Casimir inequalities for a spin-(½, 3/2, ½, ½) Heisenberg strip with four sites, one square and two pentagons per cell

Each cell n ∈ ℤ has spins aₙ, bₙ, cₙ and dₙ of lengths ½, 3/2, ½ and ½ (ħ = 1), and

H = Σₙ [aₙ·bₙ + aₙ·cₙ + cₙ·aₙ₊₁ + aₙ·dₙ + bₙ·aₙ₊₁ + dₙ·bₙ₊₁].

Bound the ground-state energy per cell, e, in exact rationals by adding angular momenta.

Bounds and percentage ranges are rounded outwards (lower ends down, upper ends up), but a fraction's decimal after ≈ is rounded to the nearest. The gap and percentages come from the printed bounds.

Averaged over n, let x = ⟨aₙ·bₙ⟩, y = ⟨aₙ·cₙ⟩, z = ⟨cₙ·aₙ₊₁⟩, u = ⟨aₙ·dₙ⟩, v = ⟨bₙ·aₙ₊₁⟩ and w = ⟨dₙ·bₙ₊₁⟩, so that e = x + y + z + u + v + w. A block here is two groups of spins, with one coupling inside each and one between them. The pairs in a group of total length A add up to [A(A + 1) − Σs(s + 1)]/2, and groups of lengths A ≥ B have a scalar product in [−B(A + 1), AB]. A block's lowest level is a linear inequality on the means, and a linear program combines these.

Single bonds give x ≥ −5/4, y ≥ −3/4, z ≥ −3/4, u ≥ −3/4, v ≥ −5/4 and w ≥ −5/4, so e ≥ −5/4 − 3/4 − 3/4 − 3/4 − 5/4 − 5/4 = −6.

Blocks of three spins:
- a₂·(c₁ + b₂) ≥ −½×(2 + 1), so x + z ≥ −3/2 (the last optimum had −2).
- a₂·(b₁ + c₂) ≥ −½×(2 + 1), so y + v ≥ −3/2 (was −2).
- d₁·(a₁ + b₂) ≥ −½×(2 + 1), so u + w ≥ −3/2 (was −2).
Then e = (x + z) + (y + v) + (u + w) ≥ −3/2 − 3/2 − 3/2 = −9/2 = −4.5. An optimal point is x = −1, y = −1/2, z = −1/2, u = −1/4, v = −1, w = −5/4.

Blocks of four spins:
- a₂·(c₁ + b₂ + c₂) ≥ −½×(5/2 + 1), so x + y + z ≥ −7/4 (was −2).
- a₂·(b₁ + b₂ + c₂) ≥ −½×(7/2 + 1), so x + y + v ≥ −9/4 (was −5/2).
- a₂·(b₁ + c₁ + b₂) ≥ −½×(7/2 + 1), so x + z + v ≥ −9/4 (was −5/2).
- a₂·(b₁ + c₁ + c₂) ≥ −½×(5/2 + 1), so y + z + v ≥ −7/4 (was −2).
Then e = (1/3)(x + y + z) + (1/3)(x + y + v) + (1/3)(x + z + v) + (1/3)(y + z + v) + (u + w) ≥ −7/12 − 3/4 − 3/4 − 7/12 − 3/2 = −25/6 ≈ −4.1667. An optimal point is x = −11/12, y = −5/12, z = −5/12, u = −5/12, v = −11/12, w = −13/12.

Blocks of five spins:
- a₂·(b₁ + c₁ + b₂ + c₂) ≥ −½×(4 + 1), so x + y + z + v ≥ −5/2 (was −8/3).
Then e = (x + y + z + v) + (u + w) ≥ −5/2 − 3/2 = −4. An optimal point is x = −3/4, y = −1/4, z = −1/4, u = −1/4, v = −5/4, w = −5/4. Such blocks of six gain nothing in x, y, z, u, v and w alone.

All two-group blocks of up to six among seven consecutive spins (ordered a₁, b₁, c₁, d₁, a₂, …), with 24 unknowns, give e ≥ −3.6772 from 24 inequalities, a separate certificate that is not printed.

From above, take products of blocks in which two groups at full length are coupled to their least total spin. The projection theorem gives the moments, and a bond between blocks has their product. Periods of 1 and 2 cells were searched.
- Single spins, repeated every cell: point a₁, d₁ up and b₁, c₁ down. Then x = −3/4, y = −1/4, z = −1/4, u = 1/4, v = −3/4 and w = −3/4, so e ≤ −5/2 = −2.5.
- Pairs, repeated every cell: couple b₂ with d₁ to total spin 1, pointing down, so that ⟨d₁·b₂⟩ = −5/4, ⟨bᶻ₂⟩ = −5/4 and ⟨dᶻ₁⟩ = 1/4; point a₁ up and c₁ down. Then x = −5/8, y = −1/4, z = −1/4, u = 1/8, v = −5/8 and w = −5/4, so e ≤ −23/8 = −2.875.
- Up to five spins, repeated every two cells: couple b₂ + c₂ (spin 2) with d₁ + a₂ + a₃ (spin 3/2) to total spin ½, pointing up, so that, for example, ⟨d₁·b₂⟩ = −9/8, ⟨d₁·c₂⟩ = −3/8, ⟨bᶻ₂⟩ = 3/4, ⟨cᶻ₂⟩ = 1/4 and ⟨dᶻ₁⟩ = −1/6; couple b₃ with d₂ to total spin 1, pointing up, so that ⟨d₂·b₃⟩ = −5/4, ⟨bᶻ₃⟩ = 5/4 and ⟨dᶻ₂⟩ = −1/4; point c₁ up. Then x = (−5/24 − 9/8)/2 = −2/3, y = (−1/12 − 3/8)/2 = −11/48, z = (−1/12 − 3/8)/2 = −11/48, u = (1/36 + 1/24)/2 = 5/144, v = (−5/24 − 9/8)/2 = −2/3 and w = (−9/8 − 5/4)/2 = −19/16, so e ≤ −53/18 ≈ −2.9444.

Numerically, locally translation-invariant density matrices on 9 spins certify e ≥ −3.546 (2 s for the best cluster tried), and a matrix-product state of bond dimension 32 certifies e ≤ −3.503 (1 s). The gap between the rational bounds −3.6772 (from all two-group blocks) and −53/18 is 0.733, about 21% of |e| ≈ 3.503. By the numerical bounds, the rational lower bound's own error is 17 to 24% of that gap.

The matrix-product state has x = −0.841, y = −0.307, z = −0.306, u = 0.048, v = −0.871 and w = −1.227 (uncertified). Its excess over −4 is the sum of each inequality's slack times its multiplier:

inequality | slack | multiplier | product
x + y + z + v ≥ −5/2 | 0.175 | 1 | 0.175
u + w ≥ −3/2 | 0.321 | 1 | 0.321

These products, from the rounded means, add up to 0.496.